Where Temple's bound loses for ¹Σ⁺, ³Σ⁺ and ³Π in He₂H³⁺ (line with spacings R and 2R, R = 1.25 bohr)

Two electrons move in the continuum around fixed nuclei: He(1), H and He(2) lie on a line in that order, with spacings R and 2R, where R = 1.25. In atomic units Ĥ = h₁ + h₂ + 1/r₁₂, with h = −∇²/2 − 2/r_He(1) − 1/r_H − 2/r_He(2). Energies omit the nuclear repulsion, 2/1.25 + 2/2.5 + 4/3.75 ≈ 3.467. The point group is C∞v, of whose rotations about the z axis only multiples of 45° are used to sort the states. In each of the sectors ¹Σ⁺ (totally symmetric), ³Σ⁺ and ³Π (transforming like x), the levels are E₀ ≤ E₁ ≤ …, with each multiplet counted once. How is a trial function's residual spread over kinetic energy, and what does weighting it gain?

Bounds are rounded outwards (lower ones and ρ down, upper ones up), and gaps and percentages come from the printed numbers. Gaps, w and w·m are rounded up, and shares of ‖r‖² down.

Certified lower bounds on the levels of h include −3.408 (1σ), −2.950 (2σ), −2.126 (3σ), −1.599 (1π) and −1.285 (2π). Their sums bound the levels of Ĥ, as the repulsion is positive. Bazley's projection, 1/r₁₂ ≥ (Q r₁₂ Q)⁻¹ with Q spanned by the pairs of 30 orbitals, restores part of it:

sector | some low configurations without repulsion | Bazley's E₀ ≥ | Bazley's E₁ ≥
¹Σ⁺ | (1σ)² −6.816, 1σ 2σ −6.358, (2σ)² −5.900 | −6.072 | −5.794
³Σ⁺ | 1σ 2σ −6.358, 1σ 3σ −5.534, 2σ 3σ −5.076 | −6.064 | −4.985
³Π | 1σ 1π −5.007, 1σ 2π −4.693, 2σ 1π −4.549 | −4.569 | −4.324

For a normalized ψ of K symmetrized correlated Gaussians, λ = ⟨Ĥ⟩ is an upper bound and r = (Ĥ − λ)ψ is the residual. If λ < ρ ≤ E₁, then (Ĥ − E₀)(Ĥ − ρ) ≥ 0, which gives Temple's E₀ ≥ λ − ‖r‖²/(ρ − λ). Even with half its kinetic energy, h is certified to stay above −6.2. So with T the electrons' kinetic energy and any s > 0, Ĥ + c ≥ (T + s)/2 for c = 12.4 + s/2. Dividing the product by Ĥ + c discounts the residual's short wavelengths, and gives the weighted bound E₀ ≥ λ − μ(ρ + c)/(ρ − λ) for a certified μ ≥ 2⟨r|(T + s)⁻¹|r⟩. Both norms are rounded up far enough to cover the rounding of λ.

Both norms come from m(t) = ⟨r|exp(−tT)|r⟩, in which kinetic energies above about 1/t are damped: ‖r‖² = m(0), and μ must be at least 2∫exp(−st)m(t)dt over t > 0. That integrand is convex, so trapezoids overestimate it, and any μ ≥ Σ w·m will do. The weight w is exp(−st) times the lengths of the intervals beside t, with 2/s for the unbounded one. Each sector's first table has m for several bases, and that sum for the largest, all rounded up. Its second compares some smaller bases' gaps with their error, estimated by the height δ of their λ above the best one.

¹Σ⁺ has ρ = −5.794, s = 2 and c = 13.4:

t | m, K = 16 | m, K = 64 | m, K = 256 | w | w·m
0 | 3.48 | 0.677 | 0.0886 | 5.00×10⁻⁶ | 4.43×10⁻⁷
5×10⁻⁶ | not computed | not computed | 0.00409 | 2.00×10⁻⁵ | 8.18×10⁻⁸
2×10⁻⁵ | not computed | 0.181 | 0.00160 | 9.50×10⁻⁵ | 1.52×10⁻⁷
0.0001 | not computed | 0.0654 | 0.000504 | 0.000480 | 2.42×10⁻⁷
0.0005 | 1.03 | 0.0239 | 0.000157 | 0.00190 | 2.99×10⁻⁷
0.002 | 0.336 | 0.00802 | 5.58×10⁻⁵ | 0.00947 | 5.29×10⁻⁷
0.01 | 0.0843 | 0.00208 | 1.62×10⁻⁵ | 0.0471 | 7.64×10⁻⁷
0.05 | 0.0188 | 0.000470 | 3.38×10⁻⁶ | 0.172 | 5.82×10⁻⁷
0.2 | 0.00398 | 7.64×10⁻⁵ | 5.09×10⁻⁷ | 0.637 | 3.25×10⁻⁷
1 | 0.000300 | 7.05×10⁻⁶ | 3.00×10⁻⁸ | 0.244 | 7.32×10⁻⁹

The sum is at most 3.43×10⁻⁶. With μ = 3.43×10⁻⁶ and λ = −6.0685112 the gap is 3.43×10⁻⁶·7.606/0.2745112 ≤ 0.0000951, against Temple's 0.0886/0.2745112 ≤ 0.323. So E₀ ∈ [−6.0686063, −6.0685112].

K | λ | δ | ‖r‖² | μ | Temple gap/δ | weighted gap/δ
4 | −5.959 | 0.110 | 7.82 | 0.193 | 431 | 81
8 | −6.037 | 0.0315 | 5.40 | 0.0546 | 705 | 54
32 | −6.0670 | 0.00151 | 1.64 | 0.00338 | 3978 | 62

³Σ⁺ has ρ = −4.985, s = 2 and c = 13.4:

t | m, K = 16 | m, K = 64 | m, K = 256 | w | w·m
0 | 3.23 | 0.570 | 0.0827 | 1.00×10⁻⁶ | 8.27×10⁻⁸
1×10⁻⁶ | not computed | not computed | 0.00724 | 5.00×10⁻⁶ | 3.62×10⁻⁸
5×10⁻⁶ | not computed | not computed | 0.00201 | 1.90×10⁻⁵ | 3.82×10⁻⁸
2×10⁻⁵ | not computed | 0.108 | 0.000646 | 9.50×10⁻⁵ | 6.14×10⁻⁸
0.0001 | not computed | 0.0311 | 0.000213 | 0.000480 | 1.03×10⁻⁷
0.0005 | 0.808 | 0.00938 | 7.58×10⁻⁵ | 0.00190 | 1.45×10⁻⁷
0.002 | 0.235 | 0.00317 | 3.02×10⁻⁵ | 0.00947 | 2.86×10⁻⁷
0.01 | 0.0565 | 0.000845 | 8.54×10⁻⁶ | 0.0471 | 4.03×10⁻⁷
0.05 | 0.0116 | 0.000187 | 1.64×10⁻⁶ | 0.172 | 2.83×10⁻⁷
0.2 | 0.00228 | 2.97×10⁻⁵ | 2.62×10⁻⁷ | 0.637 | 1.67×10⁻⁷
1 | 0.000177 | 2.75×10⁻⁶ | 1.88×10⁻⁸ | 0.244 | 4.59×10⁻⁹

The sum is at most 1.62×10⁻⁶. With μ = 1.62×10⁻⁶ and λ = −6.0620792 the gap is 1.62×10⁻⁶·8.415/1.0770792 ≤ 0.0000127, against Temple's 0.0827/1.0770792 ≤ 0.0768. So E₀ ∈ [−6.0620919, −6.0620792].

K | λ | δ | ‖r‖² | μ | Temple gap/δ | weighted gap/δ
1 | −5.447 | 0.615 | 8.98 | 0.905 | 32 | 27
2 | −5.684 | 0.378 | 9.10 | 0.584 | 34 | 19
4 | −5.959 | 0.103 | 7.82 | 0.191 | 78 | 16
8 | −6.035 | 0.0271 | 5.37 | 0.0528 | 189 | 16
16 | −6.0572 | 0.00488 | 3.23 | 0.0116 | 617 | 19

³Π has ρ = −4.324, s = 5 and c = 14.9 (its Gaussians also reach ³Φ, which Bazley's bound puts above −4.228):

t | m, K = 16 | m, K = 64 | m, K = 256 | w | w·m
0 | 1.68 | 0.446 | 0.0854 | 2.00×10⁻⁵ | 1.71×10⁻⁶
2×10⁻⁵ | not computed | not computed | 0.00523 | 0.000100 | 5.23×10⁻⁷
0.0001 | not computed | 0.0661 | 0.00194 | 0.000480 | 9.32×10⁻⁷
0.0005 | 0.505 | 0.0240 | 0.000858 | 0.00190 | 1.64×10⁻⁶
0.002 | 0.192 | 0.00891 | 0.000407 | 0.00941 | 3.83×10⁻⁶
0.01 | 0.0656 | 0.00280 | 0.000137 | 0.0457 | 6.27×10⁻⁶
0.05 | 0.0198 | 0.000688 | 3.59×10⁻⁵ | 0.148 | 5.32×10⁻⁶
0.2 | 0.00463 | 0.000144 | 6.97×10⁻⁶ | 0.203 | 1.42×10⁻⁶

The sum is at most 2.17×10⁻⁵. With μ = 2.17×10⁻⁵ and λ = −4.563426 the gap is 2.17×10⁻⁵·10.576/0.239426 ≤ 0.000959, against Temple's 0.0854/0.239426 ≤ 0.357. So E₀ ∈ [−4.564385, −4.563426].

K | λ | δ | ‖r‖² | μ | Temple gap/δ | weighted gap/δ
2 | −4.420 | 0.143 | 4.52 | 0.143 | 329 | 110
4 | −4.487 | 0.0764 | 3.20 | 0.0672 | 257 | 57
8 | −4.539 | 0.0244 | 2.56 | 0.0310 | 488 | 62

At most 2.72 m(t) of ‖r‖² can lie at kinetic energies T < 1/t, so the rest lies higher. That share is shown for the largest basis, using a lower bound on its ‖r‖². The table also gives the factors by which the error and the two norms fall as K grows, and the enclosure's width relative to the ionization energy (the ion's ground energy, from a separate trial function, less this level's upper bound: −3.407 + 6.068 = 2.661 for ¹Σ⁺, −3.407 + 6.062 = 2.655 for ³Σ⁺, −3.407 + 4.563 = 1.156 for ³Π).

sector | share of ‖r‖² | K | δ falls by | μ by | ‖r‖² by | width | seconds for the largest basis
¹Σ⁺ | 1 − 2.72·0.00409/0.0884 ≥ 87% at T > 200000 | 4 → 32 | 73 | 57 | 4.8 | 0.0036% | 21
³Σ⁺ | 1 − 2.72·0.00724/0.0825 ≥ 76% at T > 1000000 | 4 → 16 | 21 | 16 | 2.4 | 0.00048% | 20
³Π | 1 − 2.72·0.00523/0.0853 ≥ 83% at T > 50000 | 2 → 8 | 5.9 | 4.6 | 1.8 | 0.083% | 36